A two-dimensional donor in a disc with a harmonic potential: Temple and Lehmann bounds

In effective atomic units, H = −½∇² − 1/r + 512r² acts in the 2D continuum region r < 0.25, with ψ = 0 at r = 0.25. States go as e^(imφ). Enclose E, the second level with m = 0. Levels are counted within that sector.

Bounds, including intermediate ones, are rounded outwards (lower ones down, upper ones up). Gaps and percentages come from the printed numbers.

If E < ρ ≤ E₃, the third level, then (H − E)(H − ρ) ≥ 0. That gives Temple's E ≥ ⟨H⟩ − variance/(ρ − ⟨H⟩) whenever ⟨H⟩ < ρ. The term 512r² is at least 0. Removing the wall at r = 0.25 lowers every level, to the Coulomb level n = 5/2, so E₃ ≥ −1²/(2·2.5²) = −0.08000. A share 0.058 of the kinetic energy holds −1/r above its level n = 1/2, −2/0.058. The other 0.942 sees the empty cavity, whose third level exceeds 599, so E₃ ≥ 0.942·599 − 2/0.058 ≥ 529.7. Rounding down, take ρ = 529.

Put r = 0.25x and write the radial function as f(x). On 0 < x < 1,
  Hf = [−8x f″ − 8f′ − (4 − 32x³)f]/x.
The measure is x dx, and f needs f(1) = 0. In two dimensions ⟨H²⟩ diverges without the cusp f′(0) = −½f(0), so that is imposed too. The first three basis functions are
  f₁ = 2 − x − x²,  Hf₁ = 36 + 4x + 64x² − 32x³ − 32x⁴
  f₂ = x² − x³,  Hf₂ = −32 + 68x + 4x² + 32x⁴ − 32x⁵
  f₃ = x³ − x⁴,  Hf₃ = −72x + 124x² + 4x³ + 32x⁵ − 32x⁶
i, j | ⟨fᵢ, fⱼ⟩ | ⟨fᵢ, Hfⱼ⟩ | ⟨Hfᵢ, Hfⱼ⟩
1, 1 | 29/60 | 2038/105 | 70676/63
1, 2 | 3/70 | 769/315 | 474392/1155
2, 2 | 1/168 | 268/315 | 1035548/3465
1, 3 | 1/40 | 172/105 | 124868/315
2, 3 | 1/252 | 4771/6930 | 14208472/45045
3, 3 | 1/360 | 299/495 | 16334386/45045

The 2×2 secular equation ε² − 305.2134ε + 10145.36 ≈ 0 has roots 37.962 and 267.26 (rounded up), so E ≤ 267.26. Lehmann's vector, which maximizes the Temple bound, is near
  f = f₁ − 12f₂ = 2 − x − 13x² + 12x³,
  Hf = 420 − 812x + 16x² − 32x³ − 416x⁴ + 384x⁵,
with ⟨H⟩ = 35000/131 ≈ 267.2 and variance 38590. Subtracting 38590/261.8 ≈ 147.4 gives E ≥ 119.
The 3×3 secular equation ε³ − 993.733ε² + 206579ε − 6.46333e6 ≈ 0 has roots 37.952, 236.91 and 718.88 (rounded up), so E ≤ 236.91. Lehmann's vector is near
  f = 5f₁ − 100f₂ + 69f₃ = 10 − 5x − 105x² + 169x³ − 69x⁴,
  Hf = 3380 − 11748x + 8476x² + 116x³ − 3360x⁴ + 5408x⁵ − 2208x⁶,
with ⟨H⟩ = 9769768/41239 ≈ 236.906 and variance 556.3. Subtracting 556.3/292.1 ≈ 1.904 gives E ≥ 235.00.

More polynomials close the gap, which is given relative to Δ = E₃ − E ≈ 354:
functions | Ritz upper | Temple with Ritz's vector | Lehmann lower | gap/Δ | seconds
2 | 268 | 119 | 120 | 0.42 | 0.002
3 | 237.0 | 235.0 | 235.0 | 0.0056 | 0.005
4 | 236.6 | 233.6 | 235.3 | 0.0037 | 0.008
5 | 236.3075 | 236.2981 | 236.3006 | 1.9e-5 | 0.008
7 | 236.306817 | 236.306784 | 236.306804 | 3.7e-8 | 0.01

The lower bound that each floor gives, with three functions (the last is min Hψ/ψ for a polynomial with two nodes):
floor | ρ | Lehmann
free atom | −0.08 | no bound
shared kinetic energy | 529.7 | 235.00
local energy | 590 | 235.33
At ρ = 529, raising the lower bound from 235.0 to 236.306804 closes 65% of the 3-function gap.

Local-energy bounds on the same level as the outer wall moves:
outer wall's r | lower | upper
0.175 | 477.34 | 477.35
0.225 | 289.60 | 289.61
0.25 | 236.30 | 236.31
0.325 | 147.96 | 147.97